Closed-form bounds for [7]phenacene in the Hubbard model

The molecule is C₃₀H₁₈, with the SMILES c1ccc2c(c1)ccc1c2ccc2c1ccc1c3ccc4ccccc4c3ccc12. Its 30 carbons, numbered in that order, have one π orbital each, and the 36 bonds are 1–2–3–4–5–6, 7–8–…–30, 1–6, 4–10, 5–7, 9–14, 13–30, 17–30, 18–27 and 21–26. The Hamiltonian is H = −t Σ hᵢⱼ + U Σ nᵢ↑nᵢ↓, where hᵢⱼ = Σσ (c†ᵢσ cⱼσ + h.c.) hops along a bond. Here t = 1 and U = 1, so energies are in units of t.

We bracket E₀, the lowest energy of this finite lattice model with 30 π electrons, from the bond graph and its spectrum. Working figures are rounded, while bounds come from interval arithmetic.

Bounds are rounded outwards (lower ones down, upper ones up), and working figures to the nearest. Gaps and percentages come from the printed bounds, and a percentage after “at least” is rounded down.

The graph is bipartite, with the 15 atoms 1, 3, 5, 8, 10, 12, 14, 16, 18, 20, 22, 24, 26, 28 and 30 on one sublattice and 15 on the other, so by Lieb's theorem the ground state has spin 0. Its adjacency matrix A has no zero eigenvalues, and the eigenvalues are ±x, where y = x² solves y¹⁵ − 36y¹⁴ + 576y¹³ − … − 1156 = 0. So x = 2.5709, 2.4326, 2.2126, 1.9284, 1.6180, 1.5763, 1.4985, 1.3392, 1.2858, 1.1090, 1, 0.8351, 0.7382, 0.6180 and 0.4582. Dropping the repulsion gives E₀ ≥ −2Σx ≥ −42.442.

At half filling the repulsion equals 0.5Σ(nᵢ − 1)². Shared equally among each atom's bonds, it leaves 36 dimers, whose lowest states are singlets at w/2 − √(w²/4 + 4), with w the mean of 1/degree over the two ends.

degrees | bonds | w | energy ≥
2 and 2 | 11 | 1/2 | −1.7656
2 and 3 | 14 | 5/12 | −1.8025
3 and 3 | 11 | 1/3 | −1.8403

These add up to −64.8999, worse than dropping the repulsion. Give each atom all of its repulsion and half of each hop. Its d neighbours act as one orbital with hopping √d/2, so that star's lowest energy is 0.25 − √(0.0625 + d). With 18 of degree 2 and 12 of degree 3, E₀ ≥ −18×1.1862 − 12×1.5000 = −39.3516.

Langer and Mattis's bound splits H − 7.5 by spin, into two copies of Tσ + 0.25Σsᵢ(nᵢσ − ½), where Tσ is one spin's hopping and sᵢ = 2nᵢ,−σ − 1 = ±1 is conserved. With s the diagonal matrix of those signs, each is at least −½tr√(A² + 0.0625 − 0.25(As + sA)). Changing sign on one sublattice reverses only the last term, so by concavity it can be dropped:
E₀ ≥ 7.5 − tr√(A² + 0.0625) ≈ 7.5 − 2(2.5830 + 2.4454 + 2.2267 + 1.9445 + 1.6372 + 1.5960 + 1.5192 + 1.3623 + 1.3099 + 1.1368 + 1.0308 + 0.8717 + 0.7794 + 0.6667 + 0.5220) = −35.7632, and the certified bound is E₀ ≥ −35.764.

From above, the free determinant has double occupancy 1/4 on each atom, so E₀ ≤ 7.5 − 2Σx ≤ −34.941.

The free determinant Φ can also be mixed with Σ(nᵢ↑ − ½)(nᵢ↓ − ½)Φ. Φ's bond orders pᵢⱼ = (sign A)ᵢⱼ are 0.619 (1–2), 0.711 (1–6), 0.705 (2–3), 0.585 (3–4), 0.537 (4–5), 0.472 (4–10), 0.570 (5–6), 0.518 (5–7), 0.757 (7–8), 0.534 (8–9), 0.565 (9–10), 0.489 (9–14), 0.551 (10–11), 0.735 (11–12), 0.551 (12–13), 0.557 (13–14), 0.482 (13–30), 0.544 (14–15) and 0.742 (15–16) up to symmetry. Before rounding, they have Σp⁴ = 5.079 over all pairs and Σp³ = 7.879 over bonds. By Wick's theorem the new state has norm² v = (30 + 2×5.079)/16 = 2.510, and lies (42.442 + 2×7.879)/(4v) = 5.797 above Φ. This two-state mixture has about −34.942 + 2.8985 − √(2.8985² + v), and gives E₀ ≤ −35.346.

With the two-state mixture, −35.764 ≤ E₀ ≤ −35.346, a gap of 1.2% of that state's binding energy from separate atoms. A matrix-product state of bond dimension 200 reaches −35.407, so at least 14% of that gap is on the upper side. Redoing the closed-form constructions at other U gives:

U | E₀ ≥ | ≤ free determinant | ≤ two-state mixture | gap to the best of these
0.25 | −40.620 | −40.566 | −40.593 | 0.067%
0.5 | −38.901 | −38.691 | −38.797 | 0.27%
2 | −30.544 | −27.441 | −28.837 | 5.9%
3 | −26.443 | −19.941 | −22.609 | 17%
4 | −23.177 | −12.441 | −16.511 | 40%